A one-dimensional cluster A₂BC with contact forces

The real line holds two bosons A of mass 1, one particle B of mass 9 and one particle C of mass 1. H = Σpᵢ²/2mᵢ + Σgᵢⱼδ(xᵢ − xⱼ) over six pairs (ħ = 1), where g(AA) = 1, g(AB) = −4, g(AC) = −3 and g(BC) = −1. Is A₂BC stable, and where is the bottom E of its spectrum?

Decimal bounds, including those on the margin of stability, are rounded outwards (lower ones down, upper ones up). Percentages come from the printed bounds.

A pair of reduced mass μ has the cusp exp(−κ|x|), with κ = −μg: κ(AA) = −1 × 1/2 = −1/2, κ(AB) = 4 × 9/10 = 18/5, κ(AC) = 3 × 1/2 = 3/2 and κ(BC) = 1 × 9/10 = 9/10. So AB is bound at −½ × 18/5 × 4 = −36/5, AC is bound at −½ × 3/2 × 3 = −9/4 and BC is bound at −½ × 9/10 × 1 = −9/20.

Hall–Post: the internal kinetic energy is the sum of the pairs' relative ones with weights (mᵢ + mⱼ)/12, and each weight divides that pair's energy. Dropping the AA repulsion leaves E ≥ −2 × (36/5)/(5/6) − 2 × (9/4)/(1/6) − (9/20)/(5/6) = −2241/50 = −44.8200.

Barta: E is at least the least Hψ/ψ of any positive ψ. The product ψ of the six cusps cancels every δ, and decays in each gap at the rate a = Σκ of the pairs spanning it. With vᵢ = −∂ᵢ ln ψ/mᵢ, the six orderings up to reflection have
ordering | a | v | Hψ/ψ = −Σ½mv² | probability, rounded to sum to 1
AABC | 23/5, 51/5, 39/10 | −23/5, −28/5, 7/10, 39/10 | −529/50 − 392/25 − 441/200 − 1521/200 = −3607/100 | 0.1459
AACB | 23/5, 51/5, 81/10 | −23/5, −28/5, 21/10, 9/10 | −529/50 − 392/25 − 441/200 − 729/200 = −3211/100 | 0.0702
ABAC | 23/5, 11/2, 39/10 | −23/5, −1/10, 8/5, 39/10 | −529/50 − 9/200 − 32/25 − 1521/200 = −1951/100 | 0.2706
ABCA | 23/5, 11/2, 23/5 | −23/5, −1/10, 9/10, 23/5 | −529/50 − 9/200 − 81/200 − 529/50 = −2161/100 | 0.2294
ACAB | 23/5, 11/2, 81/10 | −23/5, −9/10, −13/5, 9/10 | −529/50 − 81/200 − 169/50 − 729/200 = −1801/100 | 0.1303
BAAC | 81/10, 11/2, 39/10 | −9/10, 13/5, 8/5, 39/10 | −729/200 − 169/50 − 32/25 − 1521/200 = −1591/100 | 0.1536
The least value, in AABC, proves E ≥ −3607/100 = −36.0700. The probabilities go as 1/Πa, and averaging with their unrounded values gives E ≤ −22.5441.

The v need not be a gradient. Squaring ∂ᵢ + mᵢvᵢ proves E ≥ −max Σ½mv² whenever the separation speeds of two neighbours, before and after their exchange, add up to at least −2g: −2 for AA, 8 for AB, 6 for AC and 2 for BC. The optimum rounds to this, with v reversed and negated in mirror images.
ordering | v | Σ½mv²
AABC | −3.6, −4.6, 0.56, 3.12 | 23.3384
AACB | −3.87, −4.87, 1.38, 0.82 | 23.3249
ABAC | −4.36, −0.3, 2.54, 4.5 | 23.2606
ABCA | −4.64, −0.13, 0.87, 4.91 | 23.27335
ACAB | −5.07, −2.17, −2.42, 1.07 | 23.28715
BAAC | −1.08, 2.86, 1.86, 4.96 | 23.3692
In ABAC, for instance, AB has 4.06 + 3.94 = 8 with BAAC, BA has 2.84 + 5.16 = 8 with AABC and AC has 1.96 + 4.04 = 6 with ABCA. Hence E ≥ −23.3692.

For an upper bound, let the rate in a gap depend freely on the two groups that it separates: a = 4.6 for A–ABC, 8.6 for B–A₂C, 4.1 for C–A₂B, 9.4 for A₂–BC and 6.1 for AB–AC.
ordering | probability | v | Σ½mv² | contacts Σga
AABC | 0.1681 | −4.6, −4.8, 53/90, 4.1 | 32.07 | 4.6 − 37.6 − 4.1 = −37.1
AACB | 0.0801 | −4.6, −4.8, 0.8, 43/45 | 26.53 | 4.6 − 28.2 − 8.6 = −32.2
ABAC | 0.2590 | −4.6, −1/6, 2, 4.1 | 21.11 | −18.4 − 24.4 − 12.3 = −55.1
ABCA | 0.2308 | −4.6, −1/6, 1.5, 4.6 | 22.41 | −18.4 − 6.1 − 13.8 = −38.3
ACAB | 0.1235 | −4.6, −1.5, −2.5, 43/45 | 18.94 | −13.8 − 18.3 − 34.4 = −66.5
BAAC | 0.1385 | −43/45, 2.5, 2, 4.1 | 17.64 | −34.4 + 6.1 − 12.3 = −40.6
The unrounded entries give E ≤ −22.8243, and sums of 3, 8 and 24 such functions, with identical particles told apart and then symmetrized, give −22.8831, −22.9960 and −23.0270 (1.3 s).

Against E ≤ −23.0270, relative gaps are 95% for Hall–Post, 57% for Barta and 1.2% for the unrounded v, whose bound is −23.3010 (20 ms). Dropping the AA repulsion lowers that to −25.349. Uncertified, the optimum's multipliers (and the trial state) give probability 0.248 (0.261) to ABAC, 0.227 (0.225) to ABCA and 0.213 (0.189) to AABC, the trial state's three likeliest orderings, while ⟨δ⟩ is 1.88 (1.94) for AA, 3.88 (3.86) for AB, 2.46 (2.40) for AC and 2.65 (2.74) for BC.

The same bound on the fragments gives thresholds of at least −12.8197 for C + A₂B, at least −12.1833 for A + ABC, −189/20 for AB + AC, at least −4.2122 for B + A₂C and −9/20 for A₂ + BC. So A₂BC is stable, by at least 10.2073, or about 44% of |E|.